A parabolic quantum dot with Rashba coupling in a magnetic field

An electron in the continuum plane has H = ½π² + 2r² + 0.25(σ_xπ_y − σ_yπ_x), with π = p + 1.5(−y, x) for a field B = 3, Pauli matrices σ and ħ = m = e = 1. Enclose E, the second level with J = L_z + σ_z/2 = −1/2.

Bounds, including intermediate ones, are rounded outwards (lower ones down, upper ones up). Relative gaps and percentages come from the printed numbers.

The Fock–Darwin frequencies are Ω = √(4 + 2.25) = 2.5 and Ω ± B/2 = 4 and 1. With n₊ and n₋ circular quanta, L_z = n₊ − n₋ and the energy is 2.5 + 4n₊ + n₋. The coupling raises n₊ while turning ↑ to ↓, with the squared element (0.25·4)²(n₊ + 1)/2.5 = 0.4(n₊ + 1), and raises n₋ while turning ↓ to ↑, with 0.025(n₋ + 1). The sector is a chain with energies aᵢ and bonds bᵢ from i to i + 1:
i | n₊, n₋, spin | aᵢ | bᵢ²
0 | 0, 0, ↓ | 2.5 | 0.025
1 | 0, 1, ↑ | 3.5 | 0.4
2 | 1, 1, ↓ | 7.5 | 0.05
3 | 1, 2, ↑ | 8.5 | 0.8
4 | 2, 2, ↓ | 12.5 | 0.075
5 | 2, 3, ↑ | 13.5 | 1.2
6 | 3, 3, ↓ | 17.5 | 0.1

Cutting the chain gives upper bounds. For lower bounds, Cauchy–Schwarz trades each bond b of the tail for shifts −w and −b²/w of its two sites. If the tail then stays above ε, there are at most as many levels below ε as negative pivots dᵢ = aᵢ − ε − bᵢ²/dᵢ₊₁.

Keep 3 sites, with w alternating between 0.011 and 0.089 from b₂ on. Site 3 becomes 8.5 − 0.089 − 0.05/0.011 ≥ 3.86554, and site 4 becomes 12.5 − 0.011 − 0.8/0.089 ≥ 3.50023. Every two sites these rise by 2.7 and 0.51. At ε = 3.42841:
  d₂ = 4.07159 − 0.011 ≈ 4.06059
  d₁ = 0.07159 − 0.4/4.06059 ≈ −0.0269179
  d₀ = −0.92841 + 0.025/0.0269179 ≈ 0.00034
With one negative pivot, E ≥ 3.42841. The plain cut at ε = 3.42868 has
  d₂ = 4.07132
  d₁ = 0.07132 − 0.4/4.07132 ≈ −0.0269282
  d₀ = −0.92868 + 0.025/0.0269282 ≈ −0.00029
With two negative pivots, E ≤ 3.42868.

Keep 5 sites, with w alternating between 0.0076 and 0.086 from b₄ on. Site 5 becomes 13.5 − 0.086 − 0.075/0.0076 ≥ 3.5455789473, and site 6 becomes 17.5 − 0.0076 − 1.2/0.086 ≥ 3.5389116279. Every two sites these rise by 1.7 and 0.35. At ε = 3.4284416606:
  d₄ = 9.0715583394 − 0.0076 ≈ 9.063958
  d₃ = 5.0715583394 − 0.8/9.063958 ≈ 4.98329668
  d₂ = 4.0715583394 − 0.05/4.98329668 ≈ 4.0615248208
  d₁ = 0.0715583394 − 0.4/4.0615248208 ≈ −0.026926839849
  d₀ = −0.9284416606 + 0.025/0.026926839849 ≈ 0.0000000036
With one negative pivot, E ≥ 3.4284416606. The plain cut at ε = 3.4284416642 has
  d₄ = 9.0715583358
  d₃ = 5.0715583358 − 0.8/9.071558 ≈ 4.98337062
  d₂ = 4.0715583358 − 0.05/4.98337062 ≈ 4.06152496606
  d₁ = 0.0715583358 − 0.4/4.06152496606 ≈ −0.026926839927
  d₀ = −0.9284416642 + 0.025/0.026926839927 ≈ −0.0000000027
With two negative pivots, E ≤ 3.4284416642.

In exact arithmetic, with gaps relative to the oscillator energy 2.5:
sites | first w | lower | upper | relative gap | seconds
2 | 0.099 | 3.427 | 3.525 | 0.039 | 0.04
3 | 0.011 | 3.42841 | 3.42868 | 1.1e-4 | 0.04
4 | 0.089 | 3.4284416 | 3.4284457 | 1.6e-6 | 0.04
5 | 0.0076 | 3.4284416606 | 3.4284416642 | 1.4e-9 | 0.05

The eigenstate's weights on sites 0 to 4 are about 0.0275, 0.9494, 0.0230, 4.6e-5 and 4.5e-7 (uncertified). They give ⟨σ_z⟩ ≈ 0.899. Second-order perturbation theory from site 1 gives 3.5 + 0.025/1 − 0.4/4 ≈ 3.42500, which is below the best lower bound by 0.14% of 2.5.

The lowest level at six values of J:
J | without the coupling | lower | upper
3/2 | 6.5 | 6.30889 | 6.30890
1/2 | 2.5 | 2.40226 | 2.40227
−1/2 | 2.5 | 2.47359 | 2.47360
−3/2 | 3.5 | 3.44856 | 3.44857
−5/2 | 4.5 | 4.42471 | 4.42472
−7/2 | 5.5 | 5.40189 | 5.40190
Of these, J = 1/2 is the lowest. Any other J has n₊ ≥ 2 or n₋ ≥ 4, so its quanta carry at least 4. Completing squares with a share 0.15 of that energy absorbs the coupling, and leaves at least 2.5 + 0.85·4 + min(−0.1/0.15, −0.025/0.15) ≥ 5.233, so J = 1/2 is the ground state.